Raising a lower bound one operator at a time: 6 electrons in 6 orbitals of dicarbon monoxide with its C1–C2 bond stretched to 1.50 Å

Dicarbon monoxide (C₂O, SMILES [C]=C=O, with its heavy atoms numbered from the left), with its C1–C2 bond stretched from 1.32 to 1.50 Å. It lies along z. Bond lengths in Å: C2–O 1.16. We keep 6 electrons in 6 localized ROHF/6-31G orbitals of the triplet, and freeze the other 14. Filled in the mean field: 1 = πx(C2–O), 2 = πy(C2–O). Half filled: 3 = πx(C1–C2), 4 = πy(C1–C2). Empty: 5 = πx*(C1–C2–O), 6 = πy*(C1–C2–O).

Let a_p and b_p remove an up and a down electron from orbital p, and E_pq = a_p†a_q + b_p†b_q. Then H = Σ h_pq E_pq + ½ Σ (pq|rs) (E_pq E_rs − δ_qr E_ps) is defined by these rounded integrals, with h_pq = h_qp and (pq|rs) = (qp|rs) = (rs|pq). Any others are set to zero. That can drop small repulsion integrals, apart from their mean field, which we add to h. With that and the rounding, this H is only a model of the active space. Energies are in millihartree.
h11 = −2944, h22 = −2944, h33 = −1906, h44 = −1906, h55 = −2132, h66 = −2132, h13 = 149, h15 = −158, h24 = 149, h26 = −158, h35 = 349, h46 = 349
(11|11) = 618, (11|22) = 567, (11|33) = 292, (11|44) = 282, (11|55) = 453, (11|66) = 426, (22|22) = 618, (22|33) = 282, (22|44) = 292, (22|55) = 426, (22|66) = 453, (33|33) = 451, (33|44) = 413, (33|55) = 389, (33|66) = 367, (44|44) = 451, (44|55) = 367, (44|66) = 389, (55|55) = 488, (55|66) = 452, (66|66) = 488
(12|12) = 26, (13|13) = 47, (14|14) = 4, (15|15) = 110, (16|16) = 11, (23|23) = 4, (24|24) = 47, (25|25) = 11, (26|26) = 110, (34|34) = 19, (35|35) = 110, (36|36) = 9, (45|45) = 9, (46|46) = 110, (56|56) = 18
(11|13) = −79, (11|15) = 82, (11|24) = −68, (11|26) = 70, (11|35) = −126, (11|46) = −112, (22|13) = −68, (22|15) = 70, (22|24) = −79, (22|26) = 82, (22|35) = −112, (22|46) = −126, (33|13) = 33, (33|15) = −23, (33|24) = 29, (33|26) = −22, (33|35) = 74, (33|46) = 60, (44|13) = 29, (44|15) = −22, (44|24) = 33, (44|26) = −23, (44|35) = 60, (44|46) = 74, (55|13) = 11, (55|15) = −36, (55|24) = 8, (55|26) = −28, (55|35) = −49, (55|46) = −42, (66|13) = 8, (66|15) = −28, (66|24) = 11, (66|26) = −36, (66|35) = −42, (66|46) = −49
(12|14) = −6, (12|16) = 6, (12|23) = −6, (12|25) = 6, (12|34) = 5, (12|36) = −7, (12|45) = −7, (12|56) = 14, (13|15) = −66, (13|24) = 39, (13|26) = −54, (13|35) = 26, (13|46) = 24, (14|16) = −6, (14|23) = 4, (14|25) = −6, (14|34) = 2, (14|56) = 2, (15|24) = −54, (15|26) = 88, (15|35) = −4, (15|46) = −7, (16|23) = −6, (16|25) = 11, (16|56) = −4, (23|25) = −6, (23|34) = 2, (23|56) = 2, (24|26) = −66, (24|35) = 24, (24|46) = 26, (25|56) = −4, (26|35) = −7, (26|46) = −4, (34|36) = 7, (34|45) = 7, (34|56) = 11, (35|46) = 92, (36|45) = 9, (36|56) = −3, (45|56) = −3

E₀ is the lowest energy of this finite-basis H for N↑ = 4 up and N↓ = 2 down electrons. Write u_p = a_p†a_p and d_p = b_p†b_p for the occupations. ⟨H⟩ is linear in the moments, the expectation values of normal-ordered products, which make up the reduced density matrices (RDMs). As H is real, we can take the state to be real, so that a product and its adjoint have the same moment. Minimizing ⟨H⟩ over all values of the moments that meet a chosen set of necessary conditions is a semidefinite program, and gives a lower bound (the variational 2-RDM method, or bootstrap).

The N-representability conditions that we impose are:
- Sum rules: ⟨(N↑ − 4)X⟩ = ⟨(N↓ − 2)X⟩ = 0, where X is 1, a_p†a_q or b_p†b_q.
- Box bounds: a product of occupations has a moment between 0 and 1, and any other moment is within ±0.5.
- ⟨A†A⟩ ≥ 0 for each single operator A that is a product of one or two creators or annihilators.
- The square O†O has ⟨O†O⟩ ≥ 0 for every real combination O of the operators in a chosen basis, so that their moment matrix ⟨A†B⟩ is positive semidefinite. It has a block for each way of changing N↑ and N↓: a†a (with b†b and 1), a†b, b†a, aa, ba, bb, a†a†, a†b†, b†b†, a, b, a† and b†. Complete blocks give the P (pair), Q (hole pair) and G (particle–hole) conditions.

This H is small enough to diagonalize, so we do that first. To make a trial state, we take the main kets of the exact lowest state, and optimize and round their amplitudes. This trial state, which we don't normalize, gives an upper bound. In its kets, pq creates the singlet pair a_p†b_q† + a_q†b_p†, pp creates a_p†b_p†, and a lone p creates a_p†.
ψ = 200|11 22 3 4⟩ − 22|11 22 5 6⟩ − 17|11 66 3 4⟩ − 17|22 55 3 4⟩ − 12|11 44 3 6⟩ + 12|22 33 4 5⟩ + 10|11 44 2 3⟩ − 10|15 26 3 4⟩ − 10|22 33 1 4⟩ + 9|15 44 2 3⟩ − 9|26 33 1 4⟩ − 9|33 44 1 2⟩ − 8|11 46 2 3⟩ + 8|22 35 1 4⟩ − 7|11 44 2 5⟩ + 7|22 33 1 6⟩ + 3|11 44 5 6⟩ + 3|12 56 3 4⟩ − 3|15 66 3 4⟩ + 3|22 33 5 6⟩ − 3|26 55 3 4⟩ − 2|11 66 4 5⟩ + 2|13 24 5 6⟩ + 2|14 33 2 6⟩ − 2|15 44 3 6⟩ + 2|22 55 3 6⟩ − 2|23 44 1 5⟩ + 2|26 33 4 5⟩ − 2|33 44 1 6⟩ + 2|33 44 2 5⟩ − 2|33 66 1 4⟩ + 2|44 55 2 3⟩ − |13 66 2 5⟩ + |24 55 1 6⟩ − |35 46 1 2⟩ + |55 66 3 4⟩
Its energy is U ≈ −9618.574, and its correlation energy, counted from its first ket, is 71. The orbitals hold 1.95, 1.95, 1.00, 1.00, 0.05 and 0.05 electrons. By the gap we mean U minus the lower bound, and by a gain or loss a rise or fall of the lower bound. We also solve with complete blocks beforehand, and use that bound and E₀ to judge our progress and decide when to stop.

We start with the operators that act only within orbitals {1, 2, 5, 6} or {3, 4}:
Complete blocks: a, b, a†, b†
Block a†a: all but a1†a3, a1†a4, a2†a3, a2†a4, a3†a1, a3†a2, a3†a5, a3†a6, a4†a1, a4†a2, a4†a5, a4†a6, a5†a3, a5†a4, a6†a3, a6†a4, b1†b3, b1†b4, b2†b3, b2†b4, b3†b1, b3†b2, b3†b5, b3†b6, b4†b1, b4†b2, b4†b5, b4†b6, b5†b3, b5†b4, b6†b3 and b6†b4
Block a†b: all but a1†b3, a1†b4, a2†b3, a2†b4, a3†b1, a3†b2, a3†b5, a3†b6, a4†b1, a4†b2, a4†b5, a4†b6, a5†b3, a5†b4, a6†b3 and a6†b4
Block b†a: all but b1†a3, b1†a4, b2†a3, b2†a4, b3†a1, b3†a2, b3†a5, b3†a6, b4†a1, b4†a2, b4†a5, b4†a6, b5†a3, b5†a4, b6†a3 and b6†a4
Block aa: a2a1, a5a1, a6a1, a5a2, a6a2, a4a3, a6a5
Block ba: all but b3a1, b4a1, b3a2, b4a2, b1a3, b2a3, b5a3, b6a3, b1a4, b2a4, b5a4, b6a4, b3a5, b4a5, b3a6 and b4a6
Block bb: b2b1, b5b1, b6b1, b5b2, b6b2, b4b3, b6b5
Block a†a†: a1†a2†, a1†a5†, a1†a6†, a2†a5†, a2†a6†, a3†a4†, a5†a6†
Block a†b†: all but a1†b3†, a1†b4†, a2†b3†, a2†b4†, a3†b1†, a3†b2†, a3†b5†, a3†b6†, a4†b1†, a4†b2†, a4†b5†, a4†b6†, a5†b3†, a5†b4†, a6†b3† and a6†b4†
Block b†b†: b1†b2†, b1†b5†, b1†b6†, b2†b5†, b2†b6†, b3†b4†, b5†b6†
The bound is then −15385.

At each step we look for single operators or small groups that would rule out the current minimizer, and shortlist them, mainly by cheap estimates that use ψ. We try each candidate by solving again, and keep the one that raises the bound most per operator. Those that we show or work through are picked afterwards: the winner, and a sample that favours large gains and violations. Choices are made before rounding, and ties or very near ties are broken arbitrarily. Gains, losses and computed bounds follow from the rounded gaps, so a very small gain or loss shows as zero. Moments, matrix entries, weights and other diagnostics are each rounded from unrounded values, so they can disagree in the last digits, or show as zero when small. Numbers are computed in floating point unless they are called proved. Proved bounds are rounded outwards, and the windows between them come from the printed numbers, as do percentages. By the minimizer we mean the optimal moments, taken near their analytic centre if they aren't unique.

The dual solution is a certificate: it writes ⟨H⟩ as the bound plus nonnegative terms, such as weighted squares. A term's slack is its value in ψ, so the slacks add up to the gap and show where the bound, or ψ, falls short. In a tight certificate, an operator's square can therefore have a large weight only if the operator nearly annihilates ψ. A certificate's split into squares isn't unique, so squares that we quote in different places can come from different splits.

Step 1. The gap is 5766. We try 31 candidates, and show 12.
(a) The minimizer has ⟨u2a3†a5⟩ = 0.5 (0.00 in ψ; coefficient −212 in ⟨H⟩, counting every term with this moment) and ⟨u2a1†a3⟩ = 0.5 (0.00 in ψ; coefficient −124 in ⟨H⟩). For A = a2†a3, B = a2†a5 and C = a2†a1,
⟨A†A⟩ = ⟨u3⟩ − ⟨u2u3⟩ = 0.09
⟨A†B⟩ = ⟨a3†a5⟩ − ⟨u2a3†a5⟩ = −0.83, ⟨B†B⟩ = ⟨u5⟩ − ⟨u2u5⟩ = 0.06
⟨A†C⟩ = ⟨a1†a3⟩ − ⟨u2a1†a3⟩ = −0.70, ⟨B†C⟩ = ⟨a1†a5⟩ − ⟨u2a1†a5⟩ = 0.01, ⟨C†C⟩ = ⟨u1⟩ − ⟨u1u2⟩ = 0.07
So O = A + 0.8B + 0.6C has ⟨O†O⟩ = −2.0, against 0.03 in ψ.
Adding a2†a3 would constrain ⟨u2a1†a3⟩, ⟨a1†a2†a6a3⟩, ⟨u2a3†a5⟩, ⟨u3a2†a4⟩ and 7 more, whose box-bound terms have slack 69 + 48 + 27 + 19 + 45 = 208. It gains 274.
(b) The minimizer has ⟨d1a4†a6⟩ = 0.5 (0.00 in ψ; coefficient −224 in ⟨H⟩), ⟨a4†a6⟩ = −0.33 (−0.01 in ψ; coefficient 698 in ⟨H⟩), ⟨u4⟩ = 0.55 (0.99 in ψ), ⟨u6⟩ = 0.54, ⟨u4d1⟩ = 0.41 and ⟨u6d1⟩ = 0.38. For O = b1†a4 + b1†a6,
⟨O†O⟩ = [⟨u4⟩ − ⟨u4d1⟩] + [⟨u6⟩ − ⟨u6d1⟩] + 2[⟨a4†a6⟩ − ⟨d1a4†a6⟩] = 0.14 + 0.16 − 1.66 = −1.36, against 0.03 in ψ.
Adding b1†a4 would constrain ⟨u4b1†b3⟩, ⟨d1a2†a4⟩, ⟨d1a4†a6⟩, ⟨a2†b1†b5a4⟩ and 4 more, whose box-bound terms have slack 78 + 76 + 63 + 54 + 26 = 297. It gains 292.
(c) The minimizer has ⟨a1†b6†b2a3⟩ = 0.5 (0.00 in ψ; coefficient −108 in ⟨H⟩), ⟨a1†a6†a3a2⟩ = −0.5 (0.00 in ψ; coefficient 94 in ⟨H⟩), ⟨u3⟩ = 0.55 (0.99 in ψ), ⟨d6⟩ = 0.17, ⟨u1u3⟩ = 0.49, ⟨u2u6⟩ = 0.45, ⟨d2d6⟩ = 0.01 and ⟨a2†b6†b2a6⟩ = −0.10. For O = a1†a3 − 0.7 a2†a6 − 0.7 b2†b6,
⟨O†O⟩ = [⟨u3⟩ − ⟨u1u3⟩] + 0.49[⟨u6⟩ − ⟨u2u6⟩] + 0.49[⟨d6⟩ − ⟨d2d6⟩] + 1.4⟨a1†a6†a3a2⟩ − 1.4⟨a1†b6†b2a3⟩ + 0.98⟨a2†b6†b2a6⟩ = 0.06 + 0.04 + 0.08 − 0.70 − 0.70 − 0.10 = −1.32, against 0.04 in ψ.
Adding a1†a3 would constrain ⟨d1a1†a3⟩, ⟨d2a1†a3⟩, ⟨u2a1†a3⟩, ⟨a1†b5†b1a3⟩ and 10 more, whose box-bound terms have slack 87 + 76 + 69 + 66 + 360 = 658. It gains 691.
Gains from other candidates: a1†a4 → 274; a3†a1 → 653; a4†a2 → 653; a6†a4 → 511; b1†b4 → 241; b3†b1 → 668; b6†b4 → 549; a1†b3, a2†b4 and a3†b1 → 789; a4†b2† → 314.
We keep a1†a3, which moves an electron from πx(C1–C2) to πx(C2–O). Since a1†a3 puts an electron into the nearly full πx(C2–O), it nearly annihilates ψ, and its square averages to only 0.019 there. The new certificate has a1†a3 in the square of a1†a3 − 0.42 d1 − 0.38 d2 − 0.25 b1†b5 + …, with weight 268, and its cross terms with a1†a3 supply all of the coefficient −132 of ⟨a1†b5†b1a3⟩ in ⟨H⟩.

Step 2. The gap is 5075. We try 31 candidates.
Terms with most slack, taking at most one from each block: 297(0.5 + ⟨u4a3†a5⟩) has 147; 263(0.5 + ⟨u3a4†a6⟩) has 130.
The off-diagonal moments that lower the minimizer's energy most, relative to ψ, are ⟨a4†a6⟩ = −0.33 (−0.01 in ψ; coefficient 698 in ⟨H⟩), ⟨a3†a5⟩ = −0.25 (−0.01 in ψ; coefficient 698 in ⟨H⟩) and ⟨b3†b5⟩ = −0.24 (−0.01 in ψ; coefficient 698 in ⟨H⟩).
As a check, we then solve for each operator not yet in block a†a, with these gains: a1†a4 → 246; a2†a3 → 150; a2†a4 → 690; a3†a1 → 8; a3†a2 → 72; a3†a5 → 589; a3†a6 → 66; a4†a1 → 146; a4†a2 → 659; a4†a5 → 90; a4†a6 → 590; a5†a3 → 470; a5†a4 → 129; a6†a3 → 59; a6†a4 → 503; b1†b3 → 688; b1†b4 → 242; b2†b3 → 241; b2†b4 → 678; b3†b1 → 656; b3†b2 → 151; b3†b5 → 616; b3†b6 → 122; b4†b1 → 149; b4†b2 → 659; b4†b5 → 122; b4†b6 → 616; b5†b3 → 554; b5†b4 → 136; b6†b3 → 133; b6†b4 → 549.
The best of these is also the best of our candidates. We keep a2†a4, which moves an electron from πy(C1–C2) to πy(C2–O). Since a2†a4 puts an electron into the nearly full πy(C2–O), it nearly annihilates ψ, and its square averages to only 0.019 there. The new certificate has a2†a4 in the square of a2†a4 + 0.43 a1†a3 − 0.26 b2†b6 + 1.45 + …, with weight 252, and its cross terms with a2†a4 supply all of the coefficient −132 of ⟨a2†b6†b2a4⟩ in ⟨H⟩.

Step 3. The gap is 4385. We try 30 candidates, and show 12.
(a) The minimizer has ⟨a2†b3†b1a6⟩ = 0.5 (−0.01 in ψ; coefficient −108 in ⟨H⟩), ⟨b1†b6†b3b2⟩ = −0.5 (0.01 in ψ; coefficient 94 in ⟨H⟩), ⟨u6⟩ = 0.40, ⟨d3⟩ = 0.35, ⟨d6⟩ = 0.14, ⟨u2u6⟩ = 0.36, ⟨d1d3⟩ = 0.22, ⟨d2d6⟩ = 0.01 and ⟨a2†b6†b2a6⟩ = −0.05. For O = b1†b3 − 0.8 a2†a6 − 0.7 b2†b6,
⟨O†O⟩ = [⟨d3⟩ − ⟨d1d3⟩] + 0.64[⟨u6⟩ − ⟨u2u6⟩] + 0.49[⟨d6⟩ − ⟨d2d6⟩] − 1.6⟨a2†b3†b1a6⟩ + 1.4⟨b1†b6†b3b2⟩ + 1.12⟨a2†b6†b2a6⟩ = 0.13 + 0.03 + 0.06 − 0.80 − 0.70 − 0.06 = −1.34, against 0.07 in ψ.
Adding b1†b3 would constrain ⟨u3b1†b3⟩, ⟨u4b1†b3⟩, ⟨a1†b3†b1a5⟩, ⟨d2b1†b3⟩ and 11 more, whose box-bound terms have slack 80 + 76 + 67 + 64 + 441 = 728. It gains 702.
(b) The minimizer has ⟨a1†b5†b3a5⟩ = 0.5 (0.00 in ψ; coefficient −8 in ⟨H⟩) and ⟨a1†b6†b4a5⟩ = 0.5 (0.00 in ψ; coefficient −14 in ⟨H⟩). For A = a1†a5, B = b3†b5, C = b4†b6 and D = b4†b2,
⟨A†A⟩ = ⟨u5⟩ − ⟨u1u5⟩ = 0.05
⟨A†B⟩ = ⟨a1†b5†b3a5⟩ = 0.5, ⟨B†B⟩ = ⟨d5⟩ − ⟨d3d5⟩ = 0.03
⟨A†C⟩ = ⟨a1†b6†b4a5⟩ = 0.5, ⟨B†C⟩ = −⟨b3†b6†b5b4⟩ = −0.14, ⟨C†C⟩ = ⟨d6⟩ − ⟨d4d6⟩ = 0.03
⟨A†D⟩ = ⟨a1†b2†b4a5⟩ = 0.5, ⟨B†D⟩ = ⟨b2†b3†b5b4⟩ = −0.15, ⟨C†D⟩ = ⟨b2†b6⟩ − ⟨d4b2†b6⟩ = 0.01, ⟨D†D⟩ = ⟨d2⟩ − ⟨d2d4⟩ = 0.29
So O = A − 0.7B − 0.6C − 0.5D has ⟨O†O⟩ = −1.9, against 0.23 in ψ.
Adding b3†b5, b4†b2 and b4†b6 would constrain ⟨u3b3†b5⟩, ⟨u4b4†b6⟩, ⟨d3b4†b6⟩, ⟨d4b3†b5⟩ and 36 more, whose box-bound terms have slack 119 + 119 + 113 + 113 + 1441 = 1905. They gain 1834, and separately they gain 617, 635 and 617.
Gains from other candidates: a1†a4 → 130; a6†a4 → 453; b1†b4 → 243; b2†b3 → 243; b4†b2 → 635; a1†b3 → 282; a1†b3† → 284; a2†b4† → 284; b1†b4† → 222; b1†b4† and b2†b3† → 448.
We keep b1†b3, which moves an electron from πx(C1–C2) to πx(C2–O).

Step 4. The gap is 3683. We try 30 candidates, and show 8.
(a) The minimizer has ⟨a1†b4†b2a5⟩ = 0.5 (−0.01 in ψ; coefficient −108 in ⟨H⟩), ⟨b1†b4†b5b2⟩ = −0.5 (0.01 in ψ; coefficient 94 in ⟨H⟩), ⟨u5⟩ = 0.43, ⟨d4⟩ = 0.34, ⟨d5⟩ = 0.17, ⟨u1u5⟩ = 0.38, ⟨d1d5⟩ = 0, ⟨d2d4⟩ = 0.12 and ⟨a1†b5†b1a5⟩ = −0.03. For O = b2†b4 − 0.8 a1†a5 − 0.7 b1†b5,
⟨O†O⟩ = [⟨d4⟩ − ⟨d2d4⟩] + 0.64[⟨u5⟩ − ⟨u1u5⟩] + 0.49[⟨d5⟩ − ⟨d1d5⟩] − 1.6⟨a1†b4†b2a5⟩ + 1.4⟨b1†b4†b5b2⟩ + 1.12⟨a1†b5†b1a5⟩ = 0.22 + 0.03 + 0.08 − 0.80 − 0.70 − 0.03 = −1.20, against 0.07 in ψ.
Adding b2†b4 would constrain ⟨u4b2†b4⟩, ⟨u3b2†b4⟩, ⟨a2†b4†b2a6⟩, ⟨d1b2†b4⟩ and 11 more, whose box-bound terms have slack 78 + 74 + 67 + 64 + 441 = 724. It gains 721.
(b) The minimizer has ⟨a2†a3†a6a5⟩ = −0.5 (0.00 in ψ; coefficient 14 in ⟨H⟩), ⟨u2u6⟩ = 0.37 (0.01 in ψ), ⟨u3⟩ = 0.63, ⟨u6⟩ = 0.43 and ⟨u3u5⟩ = 0.40. For O = a2†a6 − 0.8 a5†a3,
⟨O†O⟩ = [⟨u6⟩ − ⟨u2u6⟩] + 0.64[⟨u3⟩ − ⟨u3u5⟩] + 1.6⟨a2†a3†a6a5⟩ = 0.06 + 0.15 − 0.80 = −0.59, against 0.64 in ψ.
Adding a5†a3 would constrain ⟨u4a3†a5⟩, ⟨d3a3†a5⟩, ⟨d4a3†a5⟩, ⟨d1a3†a5⟩ and 10 more, whose box-bound terms have slack 147 + 122 + 108 + 78 + 175 = 630. It gains 458.
(c) The minimizer has ⟨a1†b2†b4a5⟩ = 0.5 (0.04 in ψ; coefficient −108 in ⟨H⟩), ⟨b1†b2†b5b4⟩ = −0.5 (−0.04 in ψ; coefficient 96 in ⟨H⟩) and ⟨d2⟩ = 0.53 (0.97 in ψ). For O = a1†a5 − b4†b2 + 0.8 b1†b5,
⟨O†O⟩ = [⟨u5⟩ − ⟨u1u5⟩] + [⟨d2⟩ − ⟨d2d4⟩] + 0.64[⟨d5⟩ − ⟨d1d5⟩] − 2⟨a1†b2†b4a5⟩ + 1.6⟨a1†b5†b1a5⟩ + 1.6⟨b1†b2†b5b4⟩ = 0.05 + 0.41 + 0.11 − 1.00 − 0.05 − 0.80 = −1.28, against 0.86 in ψ.
Adding b4†b2 would constrain ⟨u4b2†b4⟩, ⟨u3b2†b4⟩, ⟨a2†b4†b2a6⟩, ⟨d1b2†b4⟩ and 11 more, whose box-bound terms have slack 78 + 74 + 67 + 64 + 441 = 724. It gains 645.
Gains from other candidates: a4†a6 → 599; b1†b4 → 240; b4†b6 → 616; a1†b4 → 235; b1†b4† → 205.
We keep b2†b4, which moves an electron from πy(C1–C2) to πy(C2–O).

Step 5. The gap is 2962. We try 31 candidates, and show 14.
Slack in each block or other part of the certificate, leaving out any that rounds to zero: box bounds 2752, single operators 1, a†a 129, a†b 32, ba 20, bb 5, a†a† 10, a†b† 11, b 2.
Terms with most slack: 297(0.5 + ⟨u3a4†a6⟩) has 147; 297(0.5 + ⟨u4a3†a5⟩) has 147; 258(0.5 + ⟨u3b3†b5⟩) has 125.
(a) The minimizer has ⟨a2†a5†a6a3⟩ = −0.5 (0.00 in ψ; coefficient 18 in ⟨H⟩), ⟨u3u5⟩ = 0.38 (0.02 in ψ), ⟨u2u6⟩ = 0.36 (0.01 in ψ), ⟨u5⟩ = 0.41 and ⟨u6⟩ = 0.41. For O = a2†a6 − a3†a5,
⟨O†O⟩ = [⟨u6⟩ − ⟨u2u6⟩] + [⟨u5⟩ − ⟨u3u5⟩] + 2⟨a2†a5†a6a3⟩ = 0.05 + 0.03 − 1.00 = −0.92, against 0.041 in ψ.
Adding a3†a5 would constrain ⟨u4a3†a5⟩, ⟨d3a3†a5⟩, ⟨d4a3†a5⟩, ⟨d1a3†a5⟩ and 10 more, whose box-bound terms have slack 147 + 122 + 108 + 78 + 175 = 630. It gains 594.
(b) The minimizer has ⟨u6a3†a5⟩ = −0.5 (0.00 in ψ; coefficient −78 in ⟨H⟩), ⟨u5a4†a6⟩ = −0.5 (0.00 in ψ; coefficient −78 in ⟨H⟩), ⟨a3†a6†a5a4⟩ = 0.34 (0.00 in ψ; coefficient −162 in ⟨H⟩), ⟨u3u6⟩ = 0.05, ⟨u4u5⟩ = 0.05 and ⟨u5u6⟩ = 0.04. For O = a6a5 + 0.9 a6a3 − 0.9 a5a4,
⟨O†O⟩ = ⟨u5u6⟩ + 0.81⟨u3u6⟩ + 0.81⟨u4u5⟩ + 1.8⟨u6a3†a5⟩ + 1.8⟨u5a4†a6⟩ − 1.62⟨a3†a6†a5a4⟩ = 0.04 + 0.04 + 0.04 − 0.90 − 0.90 − 0.55 = −2.23, against 0.05 in ψ.
Adding a6a3 and a5a4 would constrain ⟨u3a4†a6⟩, ⟨u4a3†a5⟩, ⟨u6a3†a5⟩, ⟨u5a4†a6⟩ and 2 more, whose box-bound terms have slack 147 + 147 + 56 + 56 + 18 = 424. They gain 342, and separately they gain 150 and 150.
(c) The minimizer has ⟨a1†b5†b3a5⟩ = 0.5 (0.00 in ψ; coefficient −8 in ⟨H⟩), ⟨a2†b5†b3a6⟩ = 0.5 (0.00 in ψ; coefficient −14 in ⟨H⟩), ⟨d5⟩ = 0.17, ⟨u1u5⟩ = 0.36, ⟨d3d5⟩ = 0.13 and ⟨a1†a6†a5a2⟩ = −0.03. For O = b3†b5 − 0.7 a1†a5 − 0.7 a2†a6,
⟨O†O⟩ = [⟨d5⟩ − ⟨d3d5⟩] + 0.49[⟨u5⟩ − ⟨u1u5⟩] + 0.49[⟨u6⟩ − ⟨u2u6⟩] − 1.4⟨a1†b5†b3a5⟩ − 1.4⟨a2†b5†b3a6⟩ − 0.98⟨a1†a6†a5a2⟩ = 0.04 + 0.02 + 0.02 − 0.70 − 0.70 + 0.03 = −1.29, against 0.06 in ψ.
Adding b3†b5 would constrain ⟨u3b3†b5⟩, ⟨u4b3†b5⟩, ⟨d4b3†b5⟩, ⟨u1b3†b5⟩ and 10 more, whose box-bound terms have slack 125 + 112 + 92 + 73 + 184 = 586. It gains 611.
Gains from other candidates: a2†a3 → 128; a3†a2 → 54; a4†a6 → 594; b3†b2 → 62; b4†b1 → 62; b4†b6 → 611; b5†b3 → 547; a1†b3 → 149; a2†b3 → 122; b1†a3, b2†a4 and b3†a1 → 216; a1†b3† → 137.
We keep b3†b5, which moves an electron from πx*(C1–C2–O) to πx(C1–C2). The new certificate has b3†b5 in the square of d2 + 0.97 u1 − 0.89 b3†b5 − 3.71 + …, with weight 232.

In tables, O combines the new operators, and perhaps some already in the basis, so that its square has a negative average at the minimizer.

Step 6. The gap is 2351. We try 30 candidates, and show 6.
Off the diagonal, the energy is lowered most by ⟨a4†a6⟩ = −0.24 (−0.01 in ψ; coefficient 698 in ⟨H⟩), ⟨a3†a5⟩ = −0.24 (−0.01 in ψ; coefficient 698 in ⟨H⟩), ⟨b4†b6⟩ = −0.23 (−0.01 in ψ; coefficient 698 in ⟨H⟩) and ⟨u2b4†b6⟩ = 0.5 (−0.01 in ψ; coefficient −252 in ⟨H⟩).
add | O | ⟨O†O⟩ | in ψ | gain
a3†a5 | a3†a5 − 0.6 u2 + 0.6 u4 + 0.6 d4 | −1.7 | 0.03 | 606
b4†b1 | b4†b1 − 0.7 a1†a2 − 0.7 a1†a6 − 0.7 a2†a5 | −1.7 | 1.0 | 52
b4†b6 | b4†b6 − 0.6 u2 + 0.6 u4 + 0.6 u5 | −1.7 | 0.03 | 611
b6†b4 | b6†b4 − 0.7 u2 + 0.6 u4 + 0.6 u5 | −1.6 | 0.03 | 543
a6a3, a5a4 | a6a5 + 0.9 a6a3 − 0.9 a5a4 | −2.1 | 0.05 | 319
b6b3 | b4b3 + b6b3 | −1.0 | <0.01 | 99
We keep b4†b6, which moves an electron from πy*(C1–C2–O) to πy(C1–C2). The new certificate has b4†b6 in the square of b4†b6 − 0.99 u2 − 0.92 u1 + 3.39 + …, with weight 187.

Step 7. The gap is 1740. We try 30 candidates, and show 6.
Terms with most slack: 297(0.5 + ⟨u3a4†a6⟩) has 147; 297(0.5 + ⟨u4a3†a5⟩) has 147; 246(0.5 + ⟨d3a3†a5⟩) has 122.
Off the diagonal, the energy is lowered most by ⟨a3†a5⟩ = −0.23 (−0.01 in ψ; coefficient 698 in ⟨H⟩), ⟨a4†a6⟩ = −0.23 (−0.01 in ψ; coefficient 698 in ⟨H⟩), ⟨d1a3†a5⟩ = 0.5 (0.00 in ψ; coefficient −252 in ⟨H⟩) and ⟨d2a4†a6⟩ = 0.5 (0.00 in ψ; coefficient −252 in ⟨H⟩).
add | O | ⟨O†O⟩ | in ψ | gain
a1†a4, a2†a3, a4†a1 | a1†a4 + a1†a6 + a2†a3 + a2†a5 − 0.01 a4†a1 | −4.8 | 0.03 | 261
a3†a5 | a3†a5 − 0.6 u2 − 0.6 a2†a6 + 0.6 u4 | −1.7 | 0.04 | 606
a3†a5, a4†a6, a5†a3 | a4†a6 − b1†b5 − b2†b6 + 0.9 a3†a5 + 0.6 a5†a3 | −4.9 | 0.33 | 1263
a4†a6 | a4†a6 − 0.6 u1 − 0.6 a1†a5 + 0.6 u3 | −1.7 | 0.04 | 606
a2†a3† | a2†a3† − a2†a5† | −1.4 | 0.01 | 93
a3†b2† | a3†b2† − a5†b2† | −1.2 | 0.02 | 98
We keep a3†a5, which moves an electron from πx*(C1–C2–O) to πx(C1–C2).

Step 8. The gap is 1134. We try 29 candidates, and show 7.
Terms with most slack: 297(0.5 + ⟨u3a4†a6⟩) has 147; 246(0.5 + ⟨d4a4†a6⟩) has 122.
Off the diagonal, the energy is lowered most by ⟨a4†a6⟩ = −0.23 (−0.01 in ψ; coefficient 698 in ⟨H⟩), ⟨d2a4†a6⟩ = 0.5 (0.00 in ψ; coefficient −252 in ⟨H⟩), ⟨d1a4†a6⟩ = 0.5 (0.00 in ψ; coefficient −224 in ⟨H⟩) and ⟨u1a4†a6⟩ = 0.5 (0.00 in ψ; coefficient −212 in ⟨H⟩).
add | O | ⟨O†O⟩ | in ψ | gain
a1†a4 | a1†a4 + 0.8 a1†a6 + 0.6 a2†a5 | −1.7 | 0.02 | 132
a1†a4, a2†a3, a4†a1 | b3†b4 + b5†b6 + 0.8 a1†a4 + 0.8 a2†a3 + 0.7 a4†a1 | −4.4 | 0.05 | 178
a4†a6 | a4†a6 − 0.6 a1†a5 − 0.6 b1†b5 − 0.6 b2†b6 | −1.6 | 0.06 | 589
b4†b1 | b4†b1 − 0.8 a1†a6 − 0.8 a2†a5 + 0.8 a4†a3 | −1.8 | 0.95 | 37
b6†b3 | b6†b3 − 0.9 a5†a6 + 0.8 a3†a4 | −1.4 | 0.03 | 35
a1†a4† | a1†a4† − a1†a6† | −1.4 | 0.01 | 92
a4†b1† | a4†b1† − 0.9 a6†b1† | −1.1 | 0.01 | 99
We keep a4†a6, which moves an electron from πy*(C1–C2–O) to πy(C1–C2). The new certificate has a4†a6 in the square of d2 + 0.98 u2 − 0.96 a4†a6 − 3.7 + …, with weight 195.

Step 9. The gap is 545. We try 30 candidates, and show 11.
Slack by part: box bounds 324, a†a 119, a†b 41, ba 8, bb 19, a†a† 30, a†b† 4.
(a) The minimizer has ⟨a3†b5†b6a6⟩ = 0.5 (0.00 in ψ; coefficient −6 in ⟨H⟩), ⟨a5†b3†b6a6⟩ = 0.5 (0.00 in ψ; coefficient −6 in ⟨H⟩), ⟨u3d5⟩ = 0.03, ⟨u5d3⟩ = 0.06, ⟨u6d4⟩ = 0.06, ⟨u6d6⟩ = 0.08, ⟨u6b4†b6⟩ = 0.08, ⟨a3†b5†b3a5⟩ = 0.03, ⟨a3†b5†b4a6⟩ = 0.00 and ⟨a5†b3†b4a6⟩ = 0.01. For O = b6a6 − 0.7 b5a3 − 0.7 b3a5 − 0.1 b4a6,
⟨O†O⟩ = ⟨u6d6⟩ + 0.49⟨u3d5⟩ + 0.49⟨u5d3⟩ + 0.01⟨u6d4⟩ − 1.4⟨a3†b5†b6a6⟩ − 1.4⟨a5†b3†b6a6⟩ − 0.2⟨u6b4†b6⟩ + 0.98⟨a3†b5†b3a5⟩ + 0.14⟨a3†b5†b4a6⟩ + 0.14⟨a5†b3†b4a6⟩ = 0.12 (diagonal) − 1.39 (cross terms) = −1.27, against 0.02 in ψ.
Adding b5a3, b3a5 and b4a6 would constrain ⟨a3†b5†b4a4⟩, ⟨a3†b3†b4a6⟩, ⟨a4†b4†b3a5⟩, ⟨a1†b1†b4a6⟩ and 8 more, whose box-bound terms have slack 7 + 7 + 7 + 6 + 27 = 54. They gain 72, and separately they gain 21, 24 and 24.
(b) The minimizer has ⟨a3†a4†a6a5⟩ = −0.39 (−0.10 in ψ; coefficient 166 in ⟨H⟩), ⟨d4a4†a6⟩ = −0.21 (0.00 in ψ; coefficient 148 in ⟨H⟩), ⟨d4a3†a5⟩ = −0.13 (0.00 in ψ; coefficient 120 in ⟨H⟩), ⟨u3⟩ = 0.74, ⟨u6⟩ = 0.31, ⟨d4⟩ = 0.27, ⟨u3u5⟩ = 0.04 and ⟨u4u6⟩ = 0.04. For O = a4†a6 + 0.7 d4 + 0.6 a5†a3,
⟨O†O⟩ = [⟨u6⟩ − ⟨u4u6⟩] + 0.49⟨d4⟩ + 0.36[⟨u3⟩ − ⟨u3u5⟩] + 1.4⟨d4a4†a6⟩ + 1.2⟨a3†a4†a6a5⟩ + 0.84⟨d4a3†a5⟩ = 0.27 + 0.13 + 0.25 − 0.29 − 0.47 − 0.11 = −0.22, against 0.24 in ψ.
Adding a5†a3 gains 68.
Gains from other candidates: a1†a4 → 44; a2†a3 → 44; a4†a5 → 32; b1†b4 → 43; b2†b3 → 43; b3†b1 → 53; b3†b2 → 38; b4†b5 → 36; a1†b3† → 20.
We keep a5†a3, which moves an electron from πx(C1–C2) to πx*(C1–C2–O).

Step 10. The gap is 477. We try 31 candidates, and show 11.
Terms with most slack: the square of a2†a4 + 0.97 a1†a3 + 0.94 b1†b3 + 2.82 + … with weight 121 has 56.
(a) The minimizer has ⟨a2†b6†b1a3⟩ = 0.5 (0.00 in ψ; coefficient −12 in ⟨H⟩), ⟨a2†b5†b2a3⟩ = 0.5 (0.00 in ψ; coefficient −12 in ⟨H⟩), ⟨u3⟩ = 0.88, ⟨d5⟩ = 0.05, ⟨d6⟩ = 0.05, ⟨u2u3⟩ = 0.85, ⟨d1d6⟩ = 0.03, ⟨d2d5⟩ = 0.04 and ⟨b1†b5†b6b2⟩ = 0.00. For O = a2†a3 − 0.7 b1†b6 − 0.7 b2†b5,
⟨O†O⟩ = [⟨u3⟩ − ⟨u2u3⟩] + 0.49[⟨d6⟩ − ⟨d1d6⟩] + 0.49[⟨d5⟩ − ⟨d2d5⟩] − 1.4⟨a2†b6†b1a3⟩ − 1.4⟨a2†b5†b2a3⟩ − 0.98⟨b1†b5†b6b2⟩ = 0.03 + 0.01 + 0.00 − 0.70 − 0.70 + 0.00 = −1.36, against 0.02 in ψ.
Adding a2†a3 would constrain ⟨a2†b1†b2a3⟩, ⟨a2†b2†b1a3⟩, ⟨a2†b6†b1a3⟩, ⟨a2†b5†b2a3⟩ and 8 more, whose box-bound terms have slack 6 + 6 + 6 + 6 + 23 = 47. It gains 44.
(b) The minimizer has ⟨u2⟩ = 0.96, ⟨d1⟩ = 0.78, ⟨u2d6⟩ = 0.03 and ⟨u3d1⟩ = 0.72. For O = a2†b6† − a3†b1†,
⟨O†O⟩ = [1 − ⟨u2⟩ − ⟨d6⟩ + ⟨u2d6⟩] + [1 − ⟨u3⟩ − ⟨d1⟩ + ⟨u3d1⟩] − 2⟨a2†b6†b1a3⟩ = 0.02 + 0.06 − 1.00 = −0.92, against 0.013 in ψ.
Adding a3†b1† would constrain ⟨a3†b1†b2a6⟩, ⟨a2†b2†b1a3⟩, ⟨a2†b6†b1a3⟩ and ⟨a3†b1†b4a4⟩, whose box-bound terms have slack 7 + 6 + 6 + 2 = 21. It gains 24.
(c) The minimizer has ⟨a1†b4†b1a6⟩ = 0.5 (0.00 in ψ; coefficient −12 in ⟨H⟩) and ⟨a1†b4†b5a2⟩ = 0.5 (0.00 in ψ; coefficient −14 in ⟨H⟩). For A = a1†b4†, B = a2†b5† and C = a6†b1†,
⟨A†A⟩ = 1 − ⟨u1⟩ − ⟨d4⟩ + ⟨u1d4⟩ = 0.06
⟨A†B⟩ = ⟨a1†b4†b5a2⟩ = 0.5, ⟨B†B⟩ = 1 − ⟨u2⟩ − ⟨d5⟩ + ⟨u2d5⟩ = 0.03
⟨A†C⟩ = ⟨a1†b4†b1a6⟩ = 0.5, ⟨B†C⟩ = ⟨a2†b5†b1a6⟩ = −0.01, ⟨C†C⟩ = 1 − ⟨u6⟩ − ⟨d1⟩ + ⟨u6d1⟩ = 0.05
So O = A − 0.7B − 0.7C has ⟨O†O⟩ = −1.3, against 0.04 in ψ.
Adding a1†b4† would constrain ⟨a1†b4†b5a2⟩, ⟨a1†b4†b1a2⟩, ⟨a1†b4†b1a6⟩ and ⟨a1†b4†b3a4⟩, whose box-bound terms have slack 7 + 6 + 6 + 2 = 21. It gains 21.
Gains from other candidates: a1†a4 → 43; a1†a4, a2†a3 and a4†a1 → 90; a3†a2 → 43; b1†b4 → 43; b2†b3 → 43; b3†b2 → 34; b4†b1 → 35; a1†b3 → 26.
We keep a2†a3, which moves an electron from πx(C1–C2) to πy(C2–O). The new certificate has a2†a3 in the square of a2†a3 − 0.29 a4†a3 + 0.28 a3†a4 − 0.14 b1†b6 + …, with weight 42, and its cross terms with a2†a3 supply all of the coefficient −12 of ⟨a2†b6†b1a3⟩ in ⟨H⟩.

Step 11. The gap is 433. We try 27 candidates, and show 7.
Off the diagonal, the energy is lowered most by ⟨a3†a5⟩ = −0.23 (−0.01 in ψ; coefficient 698 in ⟨H⟩), ⟨b1†b3⟩ = −0.16 (0.04 in ψ; coefficient 298 in ⟨H⟩) and ⟨b2†b4⟩ = −0.11 (0.04 in ψ; coefficient 298 in ⟨H⟩).
add | O | ⟨O†O⟩ | in ψ | gain
a1†a4 | a1†a4 + 0.6 a2†a5 − 0.6 b1†b6 − 0.6 b2†b5 | −1.7 | 0.03 | 44
a3†a6 | a3†a6 − 0.7 b5†b6 − 0.7 b6†b5 | −1.3 | 0.03 | 37
b1†b4 | b1†b4 − 0.6 a2†a5 + 0.6 b2†b5 + 0.6 b6†b5 | −1.7 | 0.01 | 44
b2†b3 | b2†b3 − 0.6 a2†a5 + 0.6 b1†b6 + 0.6 b5†b6 | −1.7 | 0.01 | 44
b4†b1 | b4†b1 − 0.9 a1†a6 − 0.9 a2†a5 + 0.8 a3†a4 | −1.8 | 0.94 | 35
b4a2 | b5a1 − 0.9 b4a2 | −0.77 | 0.020 | 19
a4†b2† | a4†b2† − 0.8 a1†b5† − 0.7 a1†b1† | −1.4 | 0.01 | 22
We keep a1†a4, which moves an electron from πy(C1–C2) to πx(C2–O). The new certificate has a1†a4 in the square of a1†a4 + 0.9 a2†a3 + 0.33 a3†a4 − 0.21 b2†b5 + …, with weight 28, and its cross terms with a1†a4 supply all of the coefficient −12 of ⟨a1†b5†b2a4⟩ in ⟨H⟩.

Step 12. The gap is 389. We try 29 candidates, and show 9.
Slack by part: box bounds 230, a†a 123, a†b 21, ba 4, bb 6, a†a† 2, a†b† 3.
(a) The minimizer has ⟨a1†b5†b4a2⟩ = 0.5 (0.00 in ψ; coefficient −14 in ⟨H⟩), ⟨u1⟩ = 0.94, ⟨u2⟩ = 0.96, ⟨d4⟩ = 0.16, ⟨d5⟩ = 0.05, ⟨u1d5⟩ = 0.02 and ⟨u2d4⟩ = 0.15. For O = a1†b5† − a2†b4†,
⟨O†O⟩ = [1 − ⟨u1⟩ − ⟨d5⟩ + ⟨u1d5⟩] + [1 − ⟨u2⟩ − ⟨d4⟩ + ⟨u2d4⟩] − 2⟨a1†b5†b4a2⟩ = 0.03 + 0.03 − 1.00 = −0.94, against 0.027 in ψ.
Adding a2†b4† would constrain ⟨a1†b5†b4a2⟩, ⟨a1†b1†b4a2⟩ and ⟨a2†b4†b1a5⟩, whose box-bound terms have slack 7 + 6 + 6 = 19. It gains 19.
(b) The minimizer has ⟨a2†b4†b1a5⟩ = 0.5 (0.00 in ψ; coefficient −12 in ⟨H⟩), ⟨b1†b5†b4b2⟩ = 0.5 (0.00 in ψ; coefficient −2 in ⟨H⟩), ⟨u5⟩ = 0.16, ⟨u2u5⟩ = 0.14, ⟨d1d4⟩ = 0.06, ⟨d2d5⟩ = 0.04 and ⟨a2†b5†b2a5⟩ = 0.00. For O = b1†b4 − 0.8 a2†a5 + 0.8 b2†b5,
⟨O†O⟩ = [⟨d4⟩ − ⟨d1d4⟩] + 0.64[⟨u5⟩ − ⟨u2u5⟩] + 0.64[⟨d5⟩ − ⟨d2d5⟩] − 1.6⟨a2†b4†b1a5⟩ − 1.6⟨b1†b5†b4b2⟩ − 1.28⟨a2†b5†b2a5⟩ = 0.10 + 0.01 + 0.01 − 0.80 − 0.80 + 0.00 = −1.48, against 0.01 in ψ.
Adding b1†b4 would constrain ⟨a1†b4†b1a2⟩, ⟨a1†b1†b4a2⟩, ⟨a1†b1†b4a6⟩, ⟨a2†b4†b1a5⟩ and 8 more, whose box-bound terms have slack 6 + 6 + 6 + 6 + 23 = 47. It gains 44.
Gains from other candidates: a3†a6 → 37; a4†a1 → 2; b2†b3 → 44; b3†b6 → 37; a1†b3 → 24; b4a2 → 19; a2†b3† → 19.
We keep b1†b4, which moves an electron from πy(C1–C2) to πx(C2–O). The new certificate has b1†b4 in the square of b1†b4 + 0.56 b1†b2 − 0.39 a2†a3 − 0.21 a2†a1 + …, with weight 29, and its cross terms with b1†b4 supply all of the coefficient −12 of ⟨a1†b1†b4a2⟩ in ⟨H⟩.

Steps 13 to 27, showing only what we keep:
step | gap | add | O | ⟨O†O⟩ | in ψ | gain
13 | 345 | b2†b3 | b2†b3 − 0.6 a2†a5 + 0.6 b1†b6 + 0.6 b5†b6 | −1.7 | 0.01 | 46
14 | 299.0 | b3†b1 | a1†a5 − 0.6 b3†b1 − 0.5 b2†b4 − 0.4 a4†a6 | −0.25 | 0.28 | 41.6
15 | 257.4 | a3†a6 | a3†a6 − 0.7 b1†b2 − 0.7 b5†b6 | −1.3 | 0.02 | 35.9
16 | 221.5 | a4†a5 | a4†a5 − 0.7 b1†b2 − 0.7 b5†b6 | −1.3 | 0.02 | 34.1
17 | 187.4 | b3†b6 | b3†b6 − 0.7 a2†a1 + 0.7 a3†a4 | −1.3 | 0.03 | 33.8
18 | 153.6 | b4†b5 | b4†b5 − 0.7 a2†a1 + 0.7 a3†a4 | −1.3 | 0.02 | 33.8
19 | 119.8 | b4†b2 | a2†a6 − 0.8 a4†a6 − 0.5 b4†b2 − 0.5 d4 | −0.21 | 0.21 | 32.1
20 | 87.7 | a3†a1 | b1†b5 − 0.9 a3†a1 | −0.22 | 0.027 | 20.3
21 | 67.4 | a4†a2 | b2†b6 − 0.8 a4†a2 | −0.17 | 0.025 | 18.2
22 | 49.2 | a6†a4 | a3†a5 + 0.5 d3 + 0.3 a6†a4 + 0.1 u4 | −0.047 | 0.050 | 17.2
23 | 32.0 | b5†b3 | a1†a5 + b5†b3 − 0.7 a2†a6 | −0.14 | 0.016 | 6.7
24 | 25.34 | b6†b4 | b6†b4 + 0.9 a2†a6 − 0.8 b1†b5 | −0.058 | 0.023 | 4.69
25 | 20.65 | a3†a2 | b2†b5 − 0.9 a3†a2 | −0.19 | 0.017 | 1.40
26 | 19.25 | a4†a1 | b1†b6 − 0.9 a4†a1 | −0.15 | 0.017 | 2.45
27 | 16.80 | a1†b3 | a1†b3 − 0.4 a3†b3 + 0.1 a5†b1 | −0.012 | 0.0017 | 0.70

With 27 operators added, the bound is −9634.67 and the gap is 16.10. We stop here to keep the program small.

If a square averages to −v at the minimizer, forcing it up to zero should raise the bound by about kv²/2, where k is its stiffness. A new operator often gains more than that, since it allows other squares too. One extra solve gives the stiffness of every square: 1/k = gᵀ(∇²Φ)⁻¹g, where g is the gradient of that average with respect to the independent moments, and Φ = −μ Σ log det is the interior-point solver's barrier, summed over the blocks and scalar inequalities, at the central path's point with μ = gap/200. These estimates can be a poor guide, so we leave them out at steps where box bounds account for much of the gap.

To judge what completing one block would gain, we can add up kv²/2 over the negative eigenvectors that it would have at the last minimizer:
block | lowest eigenvalue | Σ kv²/2 | gain
a†a | −0.036 | 0.38 | 2.04
a†b | −0.026 | 0.55 | 6.52
b†a | −0.011 | 0.04 | 0.13
aa | 0.0071 | 0 | 0.00
ba | −0.033 | 0.44 | 2.91
bb | −0.0044 | 0.11 | 0.54
a†a† | −0.0066 | 0.17 | 0.66
a†b† | −0.036 | 0.36 | 4.51
b†b† | 0.0015 | 0 | 0.00
Completing every block, which gives all of P, Q and G, would leave a gap of 5.29. Adding the T1 and T2 conditions as well, ⟨O†O + OO†⟩ ≥ 0 for every cubic O, would leave 1.230.

To see which of the first 18 choices still matter, we take each out of the final basis in turn:
operators | gain when added | loss if removed now
a1†a3 | 691 | 32.0
a2†a4 | 690 | 33.9
b1†b3 | 702 | 107.8
b2†b4 | 721 | 112.2
b3†b5 | 611 | 13.9
b4†b6 | 611 | 15.5
a3†a5 | 606 | 124.6
a4†a6 | 589 | 125.4
a5†a3 | 68 | 9.55
a2†a3 | 44 | 2.84
a1†a4 | 44 | 2.80
b1†b4 | 44 | 43.4
b2†b3 | 46 | 31.9
b3†b1 | 41.6 | 17.3
a3†a6 | 35.9 | 33.9
a4†a5 | 34.1 | 33.9
b3†b6 | 33.8 | 27.7
b4†b5 | 33.8 | 34.7

The sum-of-squares certificate for the conditions that we chose, rounded to rational numbers and verified in exact arithmetic, proves E₀ ≥ −9634.68. These are some of its main squares:
weight | operator | slack
350 | a2†a6 + 0.29 a1†a5 + 0.29 b2†b6 − 0.61 + … | 1.4
277 | a1†a5 + 0.35 b1†b5 + 0.3 b2†b6 − 0.69 + … | 0.8
237 | d2 + 0.87 d1 + 0.8 u2 − 3.48 + … | 4.2
180 | b2†b6 + 0.39 b1†b5 − 0.28 b2†b4 − 0.18 a4†a2 + … | 0.6
146 | b1†b5 − 0.3 b1†b3 − 0.16 d6 − 0.27 + … | 0.3
84 | a4†a6 + 0.54 d4 + 0.25 b4†b6 + 0.29 + … | 0.8
The operator d4 + 0.9 b4†b6 takes an electron from the combination of orbitals φ4 + 0.9φ6 (where φ_p is orbital p), which holds only 0.002 down electrons. So its square averages to only 0.0036 in ψ, against 0.015 for d4 alone.

With the trial state, we have proved −9634.68 ≤ E₀ ≤ −9618.57, a window of 16.11, or 23% of ψ's correlation energy. Our earlier diagonalization gave E₀ ≈ −9619.59, so the lower bound is off by 15.09 and the upper by 1.02.